Which excitation classes a density-matrix bound needs: BeCl⁻, (8e, 7o)

The bond length is set to 1.98 Å. H is the Coulomb Hamiltonian of 8 electrons in the 7 natural orbitals of a ¹A₁ CASSCF/cc-pVDZ solution, with 7 inner orbitals (5 a₁, 1 b₁, 1 b₂) kept full. This finite model is defined by its integrals in double precision, and its lower bounds say nothing about the continuum.

Orbitals (C2v labels; main atomic weights; outer means beyond the valence shells):
1 (b₁), 2 (b₂): Cl 3pπ
3 (a₁): Cl 3pσ
4 (a₁): σ on Be; Be 2s 83%, Be 2p 11%
5 (b₁), 6 (b₂): Be 2pπ
7 (a₁): outer σ

The determinant Φ with occupations |2222000⟩ lies at −474.1678 hartree. E is H's lowest singlet eigenvalue, in millihartree (mEh) from there, and −E will be called the correlation energy. If operators are sorted by whether each index is filled or empty in Φ, which classes tighten the lower bound?

Energy bounds are rounded outwards (lower ones down, upper ones up). The gaps and percentages that follow come from the printed numbers.

⟨H⟩ is linear in the one- and two-electron density matrices (the moments), so its minimum under conditions that every state obeys is a lower bound, here certified in interval arithmetic. The minimizing moments are called the optimum. With annihilators a, occupations n = a†a and their total N, ⟨B†B⟩ ≥ 0 for any linear combination B of monomials aa (D), a†a† (Q) or a†a (G). For aaa (T1) or a†aa (T2), the three-electron terms cancel in ⟨B†B + BB†⟩ ≥ 0. The moments are spin-invariant, and obey the sum rules ⟨X(N − 8)⟩ = ⟨XS_z⟩ = 0 for X = 1 or a†a.

Full CI (142 ¹A₁ functions) gives a state Ψ with the leading weights |2222000⟩ 0.912, |2220200⟩ 0.040, |2220020⟩ 0.040, |2202002⟩ 0.0043, |1212101⟩ 0.0011, |2112011⟩ 0.0011 and occupations 1.997, 1.997, 1.988, 1.839, 0.082, 0.082, 0.013. Ψ proves E ≤ −41.3227 and is numerically exact, so a lower bound's gap to that is its own slack. DQG gives E ≥ −43.130 in 0.2 s, a gap of 1.8073 mEh, or 4.4% of the correlation energy.

Write o for an annihilator on the filled orbitals 1, 2, 3 and 4, and v for one on the empty 5, 6 and 7. The column Φ has ⟨B†B⟩, or ⟨B†B + BB†⟩, in Φ for a monomial B on distinct spin orbitals. Moments are uncertified. Barring one class of monomials from the B of DQG gives:
class | monomials | Φ | E ≥ without it | factor on the gap
oo (D) | C(8,2) = 28 | 1 | −46.20 | ×2.70
ov (D) | 8×6 = 48 | 0 | −43.163 | ×1.02
vv (D) | C(6,2) = 15 | 0 | −46.25 | ×2.73
o†o† (Q) | C(8,2) = 28 | 0 | −45.88 | ×2.52
o†v† (Q) | 8×6 = 48 | 0 | −43.65 | ×1.29
v†v† (Q) | C(6,2) = 15 | 1 | −44.96 | ×2.01
o†o (G) | 8×8 = 64 | 0 | −63.0 | ×12.0
o†v (G) | 8×6 = 48 | 0 | −68.7 | ×15.1
v†o (G) | 6×8 = 48 | 1 | −62.0 | ×11.4
v†v (G) | 6×6 = 36 | 0 | −65.9 | ×13.6

Without vv, the optimum violates D, for example on orbitals 4 [σ on Be] and 5, 6 [Be 2pπ]. Take B₁ = a₄↓a₄↑, B₂ = a₅↓a₅↑ and B₃ = a₆↓a₆↑.
rounded mean of | Ψ | optimum
B₁†B₁ = n₄↑n₄↓ | 0.920 | 0.902
B₂†B₂ = n₅↑n₅↓ | 0.040 | 0.026
B₃†B₃ = n₆↑n₆↓ | 0.040 | 0.026
B₁†B₂ = a†₄↑a†₄↓a₅↓a₅↑ | −0.192 | −0.209
B₁†B₃ = a†₄↑a†₄↓a₆↓a₆↑ | −0.192 | −0.209
B₂†B₃ = a†₅↑a†₅↓a₆↓a₆↑ | 0.040 | −0.024
For B = B₁ + 2B₂ + 2B₃, the last column gives ⟨B†B⟩ = 0.902 + 4×0.026 + 4×0.026 − 4×0.209 − 4×0.209 − 8×0.024 = −0.754, against 0.024 in Ψ.

Without o†o†, the optimum violates Q, for example on orbitals 3 [Cl 3pσ] and 7 [outer σ]. Take B₁ = a†₇↑a†₇↓ and B₂ = a†₃↑a†₃↓.
rounded mean of | Ψ | optimum
B₁†B₁ = (1−n₇↑)(1−n₇↓) = 1 − n₇↑ − n₇↓ + n₇↑n₇↓ | 0.9921 | 0.9907
B₂†B₂ = (1−n₃↑)(1−n₃↓) = 1 − n₃↑ − n₃↓ + n₃↑n₃↓ | 0.0047 | 0.0029
B₁†B₂ = a₇↓a₇↑a†₃↑a†₃↓ = a†₃↑a†₃↓a₇↓a₇↑ | −0.0681 | −0.0743
In the last column the cross term's size exceeds the Cauchy–Schwarz limit √(0.9907×0.0029) = 0.0536. For B = B₁ + 10B₂, ⟨B†B⟩ = 0.9907 + 100×0.0029 − 20×0.0743 = −0.2053, against 0.1001 in Ψ.

Without o†v, the optimum violates G, for example on orbitals 1 [Cl 3pπ], 3 [Cl 3pσ], 5 [Be 2pπ] and 7 [outer σ]. Take B₁ = a†₇↑a₃↑, B₂ = a†₃↓a₇↓ and B₃ = a†₁↑a₅↑.
rounded mean of | Ψ | optimum
B₁†B₁ = n₃↑(1−n₇↑) = n₃↑ − n₃↑n₇↑ | 0.993 | 0.979
B₂†B₂ = (1−n₃↓)n₇↓ = n₇↓ − n₃↓n₇↓ | 0.006 | 0.017
B₃†B₃ = (1−n₁↑)n₅↑ = n₅↑ − n₁↑n₅↑ | 0.001 | 0.012
B₁†B₂ = a†₃↑a₇↑a†₃↓a₇↓ = a†₃↑a†₃↓a₇↓a₇↑ | −0.068 | −0.133
B₁†B₃ = a†₃↑a₇↑a†₁↑a₅↑ = a†₁↑a†₃↑a₇↑a₅↑ | 0.017 | 0.085
B₂†B₃ = a†₇↓a₃↓a†₁↑a₅↑ = −a†₁↑a†₇↓a₅↑a₃↓ | −0.002 | 0.000
For B = B₁ + 4B₂ − 3B₃, the last column gives ⟨B†B⟩ = 0.979 + 16×0.017 + 9×0.012 − 8×0.133 − 6×0.085 − 24×0.000 = −0.215, against 0.500 in Ψ.

Now add one three-index class to DQG. An eigenvalue is the least value of a condition's mean square over B with coefficients of norm 1, here at the DQG optimum (– if above −10⁻⁵).
class | monomials | Φ | eigenvalue | E ≥ | gap closed
ooo (T1) | C(8,3) = 56 | 1 | – | −43.130 | 0%
oov (T1) | C(8,2)×6 = 168 | 0 | −0.0013 | −42.792 | 19%
ovv (T1) | 8×C(6,2) = 120 | 0 | −0.0021 | −42.609 | 29%
vvv (T1) | C(6,3) = 20 | 1 | – | −43.130 | 0%
o†oo (T2) | 8×C(8,2) = 224 | 0 | −0.00060 | −43.091 | 2.2%
o†ov (T2) | 8×8×6 = 384 | 0 | −0.0012 | −43.046 | 4.6%
o†vv (T2) | 8×C(6,2) = 120 | 1 | – | −43.130 | 0%
v†oo (T2) | 6×C(8,2) = 168 | 1 | – | −43.130 | 0%
v†ov (T2) | 6×8×6 = 288 | 0 | −0.0011 | −42.689 | 24%
v†vv (T2) | 6×C(6,2) = 90 | 0 | – | −43.130 | 0%

Within ovv, the DQG optimum violates T1, for example on orbitals 4 [σ on Be] and 5, 6 [Be 2pπ]. For B = a₆↑a₅↑a₄↓ (braces are anticommutators), {B†, B} = n₄↓n₅↑n₆↑ + (1−n₄↓)(1−n₅↑)(1−n₆↑) = 1 − n₄↓ − n₅↑ − n₆↑ + n₄↓n₅↑ + n₄↓n₆↑ + n₅↑n₆↑ has the mean 0.0001 in Ψ, but −0.0016 in that optimum. Alone, this inequality gives E ≥ −42.949, closing 10% of the gap.

Two classes in the same B also bring their cross terms. The best six of the 21 pairs within T1 or T2:
pair | their separate shares | E ≥ | gap closed
ovv with ooo | 29% and 0% | −42.082 | 58%
o†oo with v†ov | 2.2% and 24% | −42.104 | 57%
o†ov with v†vv | 4.6% and 0% | −42.246 | 49%
oov with ovv | 19% and 29% | −42.375 | 42%
oov with vvv | 19% and 0% | −42.380 | 41%
o†ov with v†oo | 4.6% and 0% | −42.488 | 36%

Across ovv and ooo, the DQG optimum violates T1, for example on orbitals 1 [Cl 3pπ], 4 [σ on Be] and 5, 6 [Be 2pπ]. Take B₁ = a₄↓a₄↑a₁↑, B₂ = a₆↓a₆↑a₁↑ and B₃ = a₅↓a₅↑a₁↑.
rounded mean of | Ψ | DQG
{B₁†, B₁} = n₁↑n₄↑n₄↓ + (1−n₁↑)(1−n₄↑)(1−n₄↓) = 1 − n₁↑ − n₄↑ − n₄↓ + n₁↑n₄↑ + n₁↑n₄↓ + n₄↑n₄↓ | 0.91843 | 0.92077
{B₂†, B₂} = n₁↑n₆↑n₆↓ + (1−n₁↑)(1−n₆↑)(1−n₆↓) | 0.04129 | 0.04218
{B₃†, B₃} = n₁↑n₅↑n₅↓ + (1−n₁↑)(1−n₅↑)(1−n₅↓) | 0.04048 | 0.04026
{B₁†, B₂} = [n₁↑ + (1−n₁↑)]a†₄↑a†₄↓a₆↓a₆↑ = a†₄↑a†₄↓a₆↓a₆↑ | −0.19195 | −0.19258
{B₁†, B₃} = [n₁↑ + (1−n₁↑)]a†₄↑a†₄↓a₅↓a₅↑ = a†₄↑a†₄↓a₅↓a₅↑ | −0.19195 | −0.19258
{B₂†, B₃} = [n₁↑ + (1−n₁↑)]a†₆↑a†₆↓a₅↓a₅↑ = a†₆↑a†₆↓a₅↓a₅↑ | 0.04010 | 0.03956
For B = 4B₁ + 5B₂ + 14B₃, the last column gives ⟨B†B + BB†⟩ = 16×0.92077 + 25×0.04218 + 196×0.04026 − 40×0.19258 − 112×0.19258 + 140×0.03956 = −0.05598, against 0.09881 in Ψ. Alone, this 3×3 block gives E ≥ −43.128, closing 0.1% of the gap.

Across o†oo and v†ov, the DQG optimum violates T2, for example on orbitals 3 [Cl 3pσ], 4 [σ on Be] and 7 [outer σ]. Take B₁ = a†₃↓a₄↓a₃↑ and B₂ = a†₇↓a₇↑a₄↓.
rounded mean of | Ψ | DQG
{B₁†, B₁} = n₃↑(1−n₃↓)n₄↓ + (1−n₃↑)n₃↓(1−n₄↓) = n₃↓ − n₃↑n₃↓ + n₃↑n₄↓ − n₃↓n₄↓ | 0.00118 | 0.00315
{B₂†, B₂} = n₄↓n₇↑(1−n₇↓) + (1−n₄↓)(1−n₇↑)n₇↓ | 0.00129 | 0.00022
{B₁†, B₂} = −[n₄↓ + (1−n₄↓)]a†₃↑a†₇↓a₇↑a₃↓ = −a†₃↑a†₇↓a₇↑a₃↓ | 0.00115 | 0.00117
In the last column the cross term's size exceeds the Cauchy–Schwarz limit √(0.00315×0.00022) = 0.00083. For B = B₁ − 2B₂, ⟨B†B + BB†⟩ = 0.00315 + 4×0.00022 − 4×0.00117 = −0.00065, against 0.00174 in Ψ. Alone, this 2×2 block gives E ≥ −43.121, closing 0.5% of the gap.

From the best pair, classes are added according to the eigenvalue that they expose at the last optimum.
added | eigenvalue | spin-adapted operators | E ≥ | gap over −E | DQG gap closed | seconds
ovv, ooo | −0.0022 | 72 | −42.082 | 1.8% | 58% | 0.2
oov | −0.0013 | 138 | −41.812 | 1.2% | 73% | 0.4
vvv | −0.0012 | 147 | −41.769 | 1.1% | 75% | 0.3
o†ov | −0.00042 | 291 | −41.740 | 1.0% | 77% | 0.5
v†oo | −0.00035 | 357 | −41.662 | 0.82% | 81% | 0.6
v†vv | −0.00037 | 393 | −41.567 | 0.59% | 86% | 0.5
o†oo | −0.00019 | 481 | −41.534 | 0.51% | 88% | 0.8
v†ov | −0.00021 | 589 | −41.4432 | 0.29% | 93% | 1.4
o†vv | −0.00036 | 637 | −41.3643 | 0.10% | 98% | 1.3

With 11% of the operators, ovv and ooo bring 59% of what all of T1 and T2 bring.